One electron on the bare nuclei of CH₅P (SMILES CP)

The 7 nuclei of CH₅P are fixed by this idealized Z-matrix, in bohr and degrees:
C1
P2 C1 3.45
H3 C1 2.05 P2 110
H4 C1 2.05 P2 110 H3 120
H5 C1 2.05 P2 111 H3 −120
H6 P2 2.65 C1 97 H3 70
H7 P2 2.65 C1 97 H3 170
One nonrelativistic electron in ℝ³ has H = −½Δ − Σ Zᵢ/rᵢ in atomic units. We enclose the deepest levels of this ion, CH₅P²⁵⁺.

Bounds are rounded outwards (lower ones down, upper ones up). Percentages come from the printed numbers.

Near a nucleus Z, the other 6 attract by Φ + U₁ + U₂ + …, where the multipole Uₗ has the angular mean square (Mₗrˡ)²/(2l+1), so M₁ is the field. Its 1s level should be near e = −Z²/2 − Φ. Distances are shown rounded, but all sums use them unrounded.
P2: Φ = 6/3.45 + 2×1/4.58 + 1/4.60 + 2×1/2.65 ≈ 3.148, so e ≈ −115.648. The fields, 0.50 from C1, 0.14 from H6, 0.14 from H7, 0.048 from H3 and 2 more, combine to M₁ = 0.626; M₂ = 0.120 and M₃ = 0.061.

Cutting space into disjoint balls and their exterior, with Neumann conditions, lowers every level. For a nucleus alone in a ball of radius d, the slopes of hydrogen's regular s and p solutions at Zd give floors, in units of Z²: P (d = 1) has its first two levels above −0.501×225 and −0.126×225; C (d = 0.8) has no level under −0.509×36; H (d = 0.6) has no level under −2.557. In P2's ball the others attract by at most Σ Z/(distance − 1) ≈ 6/2.45 + 2×1/3.58 + 1/3.60 + 2×1/1.65, which rounds up to 4.5. The exterior's potential is harmonic, so it is lowest on some ball's surface. For each ball, here are that attraction, the floors under its first two levels, and the floor under the potential on its surface.
ball | others | first | second | surface
C1 | 8.6 | −27.0 | – | −16.1
P2 | 4.5 | −117.3 | −32.9 | −19.5
H6 (the worst H) | 9.8 | −12.4 | – | −11.5
So at most one level lies under ρ = −32.9, set by P2's second level, and the ground energy is at least −117.3, against −338 for the united atom. The balls tried give no ρ a full hartree above the 1s levels of C, so those aren't enclosed.

With that count, Temple's lower bound lies about σ²/(−32.9 − e) under the energy of a trial function with variance σ². A plain 1s has σ² ≈ M₁²/Z² + 9M₂²/2Z⁴ + 45M₃²/Z⁶. The factor 1 + Σ Uₗ(1/(lZ²) + r/((l+1)Z)), over l ≤ L, cancels those multipoles and gains about 9M₁²/4Z⁴ + 15M₂²/2Z⁶ + 525M₃²/8Z⁸.
P2: σ² ≈ 0.626²/225 + 0.120²/11250 + 0.061²/253125 ≈ 0.0017, and with every remainder bounded it is at most 0.0018, costing 0.0018/82.7 = 2.2×10⁻⁵. Polarizing gains 1.7×10⁻⁵ + 9.5×10⁻⁹ + 9.5×10⁻¹¹, and leaves σ² ≤ 1.4×10⁻⁶, 1.8×10⁻⁸, 2.4×10⁻⁹ for L = 1, 2, 3.

Temple's and Ritz's bounds take 70 ms of interval arithmetic. The table has the level's enclosure without polarization, its widths before rounding as L grows, and the best enclosure.
level | near | L=0 | widths at L=1, 2, 3 | best | width/Φ
1 | P2 | [−115.648219, −115.648196] | 2×10⁻⁸, 2×10⁻¹⁰, 4×10⁻¹¹ | [−115.648214267, −115.648214266] | 3×10⁻⁸%

To more digits P2's e is in [−115.6481969, −115.6481968], so level 1 lies between 1.73×10⁻⁵ and 1.75×10⁻⁵ below it. The balls' −117.3 was 1.4% too low.